Relaxation rate of a birth–death process with stimulated and spontaneous emission

A count n = 0, 1, 2, … rises by one at rate b(n) = 6(n + 1) (stimulated and spontaneous emission) and falls by one at rate d(n) = n + n(n − 1) (decay + pairwise competition). Bound the generator's gap Δ, with no cut-off on n.

Bounds are rounded outwards (lower ones down, upper ones up), and the constant B in Hardy's inequality is rounded up. Percentages come from the printed bounds.

For any observable f, the differences f(n+1) − f(n) decay under a tridiagonal matrix whose row n is −d(n), a(n) = b(n) + d(n+1), −b(n+1). Constants drop out, so its lowest level is Δ. A positive trial vector with successive ratios v(n) gives Chen's Barta-type bound Δ ≥ inf κ(n), κ = a(n) − d(n)/v(n−1) − b(n+1)v(n).
With v = 1, κ = 2n − 5, and runs −5, −3, −1, 1, 3, 5, …. Its least value is at n = 0, and gives no bound.

From π(n+1)/π(n) = b(n)/d(n+1), the equilibrium π runs 0.0025, 0.0149, 0.0446, 0.0892, 0.1339, 0.1606, 0.1606, 0.1377, 0.1033, 0.0688, 0.0413, 0.0225, 0.0113, 0.0052, 0.0022, …, with median 6. Hardy's inequality gives Δ ≥ 1/(4B), where B is the largest product of a tail's probability and the resistance Σ1/(πb) between it and the median. From the unrounded π, the largest on each side are 0.00248 × 75.0 for n ≤ 0 and 0.256 × 0.300 for n ≥ 8. So Δ ≥ 1/(4 × 0.186) ≥ 1.34.

To force κ ≥ x, take p(n) = b(n+1)v(n) from the pivots p(n) = a(n) − x − b(n)d(n)/p(n−1):
n | b | d | a | p at x = 4.4, rounded down | at 4.5, up
0 | 6 | 0 | 7 | 2.6 | 2.5
1 | 12 | 1 | 16 | 6.984 | 6.7
2 | 18 | 4 | 27 | 12.29 | 11.76
3 | 24 | 9 | 40 | 18.02 | 17.14
4 | 30 | 16 | 55 | 23.96 | 22.5
5 | 36 | 25 | 72 | 30.03 | 27.5
6 | 42 | 36 | 91 | 36.25 | 31.52
7 | 48 | 49 | 112 | 42.71 | 32.89
8 | 54 | 64 | 135 | 49.68 | 25.43
9 | 60 | 81 | 160 | 57.77 | −35.61
10 | 66 | 100 | 187 | 68.35 | –
11 | 72 | 121 | 216 | 84.13 | –
12 | 78 | 144 | 247 | – | –
As p(11) ≥ b(12), continue with v = 1. Then κ(12 + j) − 4.4 ≥ 2j + 14.6 ≥ 0, so Δ ≥ 4.4. The pivot −35.61 shows that a finite block has a level at or below 4.5, so Δ ≤ 4.5.

The same two tests, with x optimized:
pivots kept | tail v | Δ ≥ | Δ ≤ | width over the best upper bound | seconds
3 | 1 | none | 5.36 | – | 0.02
5 | 1 | 1.52 | 4.93 | 77% | 0.02
8 | 1 | 4.06 | 4.60 | 12% | 0.02
11 | 1 | 4.393 | 4.453 | 1.4% | 0.02
14 | 1 | 4.4143 | 4.4190 | 0.11% | 0.03
16 | 1 | 4.41529 | 4.41591 | 0.014% | 0.03
19 | 1 | 4.41540 | 4.41543 | <0.001% | 0.02

So 4.41540 ≤ Δ ≤ 4.41543, a width of under 0.001% of the upper bound. Hardy reaches 30% of that bound. The test function n has ⟨b⟩/Var n ≈ 42.0/6.00, about 1.59 times that bound (uncertified).